Closed-form bounds for a C₂₄H₁₆ hydrocarbon with five hexagons in the Hubbard model

The molecule is C₂₄H₁₆, with the SMILES c1ccc(-c2ccc3c(ccc4c5ccccc5ccc34)c2)cc1. Its 24 carbons, numbered in that order, have one π orbital each, and the 28 bonds are 1–2–…–21, 23–24, 1–24, 4–23, 5–22, 8–21, 9–22, 12–21 and 13–18. The Hamiltonian is H = −t Σ hᵢⱼ + U Σ nᵢ↑nᵢ↓, where hᵢⱼ = Σσ (c†ᵢσ cⱼσ + h.c.) hops along a bond. Here t = 1 and U = 4, so energies are in units of t.

We bracket E₀, the lowest energy of this finite lattice model with 24 π electrons, from the bond graph and its spectrum. Working figures are rounded, while bounds come from interval arithmetic.

Bounds are rounded outwards (lower ones down, upper ones up), and working figures to the nearest. Gaps and percentages come from the printed bounds.

The graph is bipartite, with the 12 atoms 1, 3, 5, 7, 9, 11, 13, 15, 17, 19, 21 and 23 on one sublattice and 12 on the other, so by Lieb's theorem the ground state has spin 0. Its adjacency matrix A has no zero eigenvalues, and the eigenvalues are ±x, where y = x² solves y¹² − 28y¹¹ + 338y¹⁰ − … + 256 = 0. So x = 2.5127, 2.2792, 2.0604, 1.7090, 1.5420, 1.3572, 1.2857, 1 (twice), 0.8621, 0.6706 and 0.5101. Dropping the repulsion gives E₀ ≥ −2Σx ≥ −33.578.

At half filling the repulsion equals 2Σ(nᵢ − 1)². Shared equally among each atom's bonds, it leaves 28 dimers, whose lowest states are singlets at w/2 − √(w²/4 + 4), with w the mean of 4/degree over the two ends.

degrees | bonds | w | energy ≥
2 and 2 | 10 | 2 | −1.2361
2 and 3 | 12 | 5/3 | −1.3334
3 and 3 | 6 | 4/3 | −1.4416

These add up to −37.0114, worse than dropping the repulsion. Give each atom all of its repulsion and half of each hop. Its d neighbours act as one orbital with hopping √d/2, so that star's lowest energy is 1 − √(1 + d). With 16 of degree 2 and eight of degree 3, E₀ ≥ −16×0.7321 − 8×1.0000 = −19.7136.

Langer and Mattis's bound splits H − 24 by spin, into two copies of Tσ + Σsᵢ(nᵢσ − ½), where Tσ is one spin's hopping and sᵢ = 2nᵢ,−σ − 1 = ±1 is conserved. With s the diagonal matrix of those signs, each is at least −½tr√(A² + 1 − (As + sA)). Changing sign on one sublattice reverses only the last term, so by concavity it can be dropped:
E₀ ≥ 24 − tr√(A² + 1) ≈ 24 − 2(2.7044 + 2.4889 + 2.2903 + 1.9801 + 1.8379 + 1.6858 + 1.6288 + 2×1.4142 + 1.3203 + 1.2040 + 1.1226) = −18.1830, and the certified bound is E₀ ≥ −18.183.

For upper bounds, let the two spins fill the negative levels of −A with opposite staggered potentials ±Δ. At Δ = 1.5, with ω = √(x² + Δ²), each eigenvalue ±x contributes −x²/ω to the hopping energy and Δ/ω to the total staggered moment.

x | eigenvalues | ω | x²/ω | Δ/ω
2.5127 | 2 | 2.9264 | 2.1575 | 0.5126
2.2792 | 2 | 2.7285 | 1.9039 | 0.5498
2.0604 | 2 | 2.5486 | 1.6657 | 0.5886
1.7090 | 2 | 2.2739 | 1.2844 | 0.6597
1.5420 | 2 | 2.1512 | 1.1053 | 0.6973
1.3572 | 2 | 2.0229 | 0.9106 | 0.7415
1.2857 | 2 | 1.9756 | 0.8367 | 0.7593
1.0000 | 4 | 1.8028 | 0.5547 | 0.8320
0.8621 | 2 | 1.7301 | 0.4296 | 0.8670
0.6706 | 2 | 1.6431 | 0.2737 | 0.9129
0.5101 | 2 | 1.5844 | 0.1642 | 0.9467

The hopping energy is −23.6820, and the moment per atom is m = 0.74162. Each atom's double occupancy is (1 − mᵢ²)/4, and uneven moments only lower the total, so this spin-density wave's repulsion is at most 24(1 − m²) ≈ 10.8000, and E₀ ≤ −12.881. A self-consistent unrestricted determinant reaches −12.914, with |n↑ − n↓| = 0.77 (10, 17, 19, 22), 0.76 (1, 2, 3, 6, 7, 11, 14, 15, 16, 20, 23, 24), 0.68 (4, 5, 8, 12, 13, 21) and 0.67 (9, 18) on the atoms in brackets.

A product of singlets puts the six-electron ground state on the hexagons {1, 2, 3, 4, 23, 24}, {5, 6, 7, 8, 9, 22} and {12, 13, 18, 19, 20, 21} (at most −3.6687 each) and the two-electron one on 10–11, 14–15 and 16–17 (2 − √8 = −0.8284 each). The other seven bonds average to zero, so E₀ ≤ −13.491.

With the product of singlets, −18.183 ≤ E₀ ≤ −13.491, a gap of 35% of that state's binding energy from separate atoms. Redoing the closed-form constructions at other U, with Δ retuned (to 0, the free determinant, for U ≤ 2), gives:

U | E₀ ≥ | ≤ spin-density wave | ≤ product of singlets | gap to the best of these
0.5 | −30.744 | −30.577 | −27.122 | 0.55%
1 | −28.231 | −27.577 | −24.487 | 2.4%
2 | −24.053 | −21.577 | −19.936 | 11%
8 | −11.779 | −6.841 | −7.560 | 56%
16 | −6.631 | −3.479 | −3.919 | 69%